Proving the ground-state spin of a dimer of σ-, π- and δ-bonded ions with 12 electrons as the hopping varies

The cluster has eight orbitals and 12 electrons, with model parameters in eV:
- ions A and B: orbitals σ, π, π′ and δ at ε = 0, with π, π′ and δ raised by 0.5; U = 4, J = 0.8
Each atom has Σ εᵢnᵢ + U Σ nᵢ↑nᵢ↓, plus Kanamori's (U − 5J/2)nᵢnⱼ − 2J Sᵢ·Sⱼ + J(c†ᵢ↑c†ᵢ↓cⱼ↓cⱼ↑ + h.c.) for each pair of its orbitals. The hopping −t Σσ (c†ᵢσ cⱼσ + h.c.) has t = 2.8 for A(σ)–B(σ); t = 1.4 for A(π)–B(π) and A(π′)–B(π′); t = 0.35 for A(δ)–B(δ).

Let H(λ) be this Hamiltonian with every hopping multiplied by λ. E(S) is the finite model's lowest energy with 12 electrons and total spin S. Which spin is lowest at each point of 0.6 ≤ λ ≤ 1.2?

Lower bounds are rounded down, intervals where the spin is proved are rounded inwards, and those that contain a crossing outwards. Percentages come from the printed intervals.

Values on a grid prove nothing in between, but each E is a minimum of functions linear in λ, and so is concave. It therefore lies above the chord through any two lower bounds, between their points, and below the straight line ⟨H(λ)⟩ of any one trial state, whose slope is that state's hopping energy per unit λ. The lower bounds below come from verified Cholesky factorizations (the numbers of multiplets are 378 for S = 1 and 70 for S = 2; 0.2 s in all), and the lines from the lowest state at each point, rounded upwards.

λ | E(1) ≥ | line above E(1) | E(2) ≥ | line above E(2) | other spins ≥
0.6 | 69.6435 | 73.9375 − 7.1564λ | 69.1384 | 72.4113 − 5.4547λ | 69.9788
0.85 | 67.7815 | 74.2977 − 7.666λ | 67.7517 | 72.5286 − 5.6197λ | 68.2470
0.864 | 67.6740 | 74.3131 − 7.684λ | 67.6730 | 72.5341 − 5.6261λ | 68.1448
1.2 | 65.0380 | 74.6002 − 7.9683λ | 65.7622 | 72.645 − 5.7356λ | 65.5974

The lines above E(2) from λ = 0.6 and 0.85 meet at λ ≈ 0.71091, at a height of 68.5335. The nearest rival chord, under E(1), is at 68.8174 there and clears both ends too, so S = 2 on that whole interval. Between λ = 1.2 and 0.864, the chord under E(2) minus the line 74.6002 − 7.9683λ above E(1) goes from 0.72396 to −0.0425888, which gives S = 1 from 1.2 down to 0.883. The points were chosen one at a time, each near the middle of a long stretch that was still open. Using every interval's chords and the lines from its two ends, they decide this much:

point added | proved | share of the range left open
0.6 and 1.2 | S = 2 on (0.6, 0.827); S = 1 on (0.891, 1.2) | 11%
0.85 | S = 2 on (0.6, 0.8633); S = 1 on (0.8651, 1.2) | 0.30%
0.864 | S = 2 on (0.6, 0.86438); S = 1 on (0.86457, 1.2) | 0.032%

The quintet and the triplet cross somewhere in 0.86438 ≤ λ ≤ 0.86457. At λ = 0.864 their lines' slopes are −5.6261 and −7.684, so raising λ favours the triplet.